Effective mass along ∇x from the ground state's density, in a body-centred cubic lattice with space group Im3̄

In the infinite continuum, H = −∇² + (∇²√ρ)/√ρ has ground state √ρ, where

ρ = 1 − 0.06 C₁ − 0.04 C₂
C₁ = cos(x + y) + cos(x − y) + cyclic
C₂ = cos(3x + z) + cos(3x − z) + cyclic

For small k along ∇x the lowest band is φ|k|². Bound φ = m/m*, which is also a mean-field condensate's superfluid fraction at this density. “+ cyclic” adds the two images, under x → y → z → x, of all the terms before it in its sum.

Bounds are rounded outwards (lower ones down, upper ones up). Percentages come from the printed numbers.

For periodic u, the state √ρ exp(iκ(x + u)) has energy κ²J, where J = ⟨ρ|∇(x + u)|²⟩ is a mean over the cell. The best u is exact to order κ², so φ = min J. Subdivision and a term-by-term estimate prove 0.4 ≤ ρ ≤ 1.33, so φ ≥ 0.4. By Cauchy–Schwarz, any conserved current also gives a lower bound. A uniform one gives φ ≥ 1/⟨1/ρ⟩ ≥ 0.98, and straight streamlines (Leggett) the mean of each line's harmonic mean, φ ≥ 0.98. At fixed x, ρ averages to 1, so no u(x) improves on φ ≤ 1.

Any u has a residual r = ∇·ρ∇(x + u), and correcting it would lower J by exactly ⟨r (−∇·ρ∇)⁻¹ r⟩. Replacing ρ there by its extremes puts the minimum between J − R/0.4 and J − R/1.33, where R = ⟨r (−∇²)⁻¹ r⟩. These 27 waves are needed, with −∇²f = tf:

wave | t | mean square
f₁ = sin x cos y | 2 | 1/4
f₂ = sin x cos z | 2 | 1/4
f₃ = sin 3x cos z | 10 | 1/4
f₄ = sin x cos 3y | 10 | 1/4
f₅ = sin 2x | 4 | 1/2
f₆ = sin 2x cos y cos z | 6 | 1/8
f₇ = sin x cos 2y cos z | 6 | 1/8
f₈ = sin x cos y cos 2z | 6 | 1/8
f₉ = sin 2x cos 2y | 8 | 1/4
f₁₀ = sin 2x cos 2z | 8 | 1/4
f₁₁ = sin 3x cos y | 10 | 1/4
f₁₂ = sin x cos 3z | 10 | 1/4
f₁₃ = sin 3x cos y cos 2z | 14 | 1/8
f₁₄ = sin 2x cos 3y cos z | 14 | 1/8
f₁₅ = sin x cos 2y cos 3z | 14 | 1/8
f₁₆ = sin 4x | 16 | 1/2
f₁₇ = sin 4x cos y cos z | 18 | 1/8
f₁₈ = sin x cos 4y cos z | 18 | 1/8
f₁₉ = sin x cos y cos 4z | 18 | 1/8
f₂₀ = sin 4x cos 2z | 20 | 1/4
f₂₁ = sin 2x cos 4y | 20 | 1/4
f₂₂ = sin 4x cos 3y cos z | 26 | 1/8
f₂₃ = sin 3x cos y cos 4z | 26 | 1/8
f₂₄ = sin x cos 4y cos 3z | 26 | 1/8
f₂₅ = sin 6x | 36 | 1/2
f₂₆ = sin 6x cos 2z | 40 | 1/4
f₂₇ = sin 2x cos 6y | 40 | 1/4

∇x·∇C₁ = −2 f₁ − 2 f₂ and ∇x·∇C₂ = −6 f₃ − 2 f₄. So u = 0 has r = 0.12 f₁ + 0.12 f₂ + 0.24 f₃ + 0.08 f₄ and R = 0.12²×(1/4)/2 + 0.12²×(1/4)/2 + 0.24²×(1/4)/10 + 0.08²×(1/4)/10 ≈ 0.005200, giving 0.9870 ≤ φ ≤ 0.9961. Next vary u in f₁, f₂, f₃ and f₄.

−∇·(C₁∇f₁) = f₂ + f₅ + 3 f₆ + 3 f₇ + 2 f₉
−∇·(C₂∇f₁) = f₆ + f₁₂ + 3 f₁₅ + 5 f₁₇ + 3 f₂₁
−∇·(C₁∇f₂) = f₁ + f₅ + 3 f₆ + 3 f₈ + 2 f₁₀
−∇·(C₂∇f₂) = f₅ − f₈ + 3 f₁₄ + 2 f₁₆ + 5 f₁₉ + 3 f₂₀
−∇·(C₁∇f₃) = 3 f₅ + 7 f₆ + 4 f₁₀ + 9 f₁₁ + 11 f₁₃ + 6 f₁₆ + 13 f₁₇ + 7 f₂₀
−∇·(C₂∇f₃) = 7 f₁₃ + 7 f₁₄ + 13 f₂₂ + 13 f₂₃ + 9 f₂₅ + 10 f₂₆
−∇·(C₁∇f₄) = 7 f₇ + 4 f₉ + 11 f₁₄ + 13 f₁₈ + 7 f₂₁
−∇·(C₂∇f₄) = f₅ − 7 f₁₄ + 7 f₁₅ + 13 f₂₂ + 13 f₂₄ + 10 f₂₇

With coefficients c₁, c₂, c₃ and c₄, J = 1 − 0.06 c₁ − 0.06 c₂ − 0.12 c₃ − 0.04 c₄ + 0.5 c₁² − 0.03 c₁c₂ + 0.5 c₂² + 2.5 c₃² + 2.5 c₄². Near its minimum, u = 0.062 f₁ + 0.062 f₂ + 0.024 f₃ + 0.008 f₄ has J ≈ 0.994689 and
r = −0.00028 f₁ − 0.00028 f₂ + 0.01456 f₅ + 0.03488 f₆ + 0.01452 f₇ + 0.00868 f₈ + 0.00936 f₉ + 0.0132 f₁₀ + 0.01296 f₁₁ + 0.00248 f₁₂ + 0.02256 f₁₃ + 0.0172 f₁₄ + 0.00968 f₁₅ + 0.0136 f₁₆ + 0.03112 f₁₇ + 0.00624 f₁₈ + 0.0124 f₁₉ + 0.01752 f₂₀ + 0.0108 f₂₁ + 0.01664 f₂₂ + 0.01248 f₂₃ + 0.00416 f₂₄ + 0.00864 f₂₅ + 0.0096 f₂₆ + 0.0032 f₂₇.
Then R ≈ 0.0001014 (its largest parts being 26% from f₅, 25% from f₆ and 6.6% from f₁₇), so 0.99443 ≤ φ ≤ 0.99462. The best u has the symmetry of ∇x·∇ρ, and all such waves up to a cutoff give:

symmetrized waves in u | J ≤ | φ ≥ | φ ≤ | width/(1 − φ) | time
12 with t ≤ 10 | 0.994609 | 0.994518 | 0.994582 | 1.2% | 1 ms
29 with t ≤ 20 | 0.9945724 | 0.9945581 | 0.9945681 | 0.18% | 1 ms
64 with t ≤ 36 | 0.9945667 | 0.9945639 | 0.9945659 | 0.037% | 1 ms
143 with t ≤ 62 | 0.99456539 | 0.99456533 | 0.99456538 | 0.00092% | 2 ms

So 1.00546431 ≤ m*/m ≤ 1.00546437. Second order in ρ − 1 gives 1 − 0.005200, which is provably too high, by about 4.3% of 1 − φ.

Changing the modulation gives:

ρ | second order | certified φ
1 − 0.03 C₁ − 0.02 C₂ | 0.99870 | [0.99867, 0.99868]
1 + 0.03 C₁ + 0.02 C₂ | 0.99870 | [0.99870, 0.99871]
1 − 0.04 C₂ | 0.99840 | [0.99839, 0.99840]
1 − 0.06 C₁ | 0.99640 | [0.99625, 0.99626]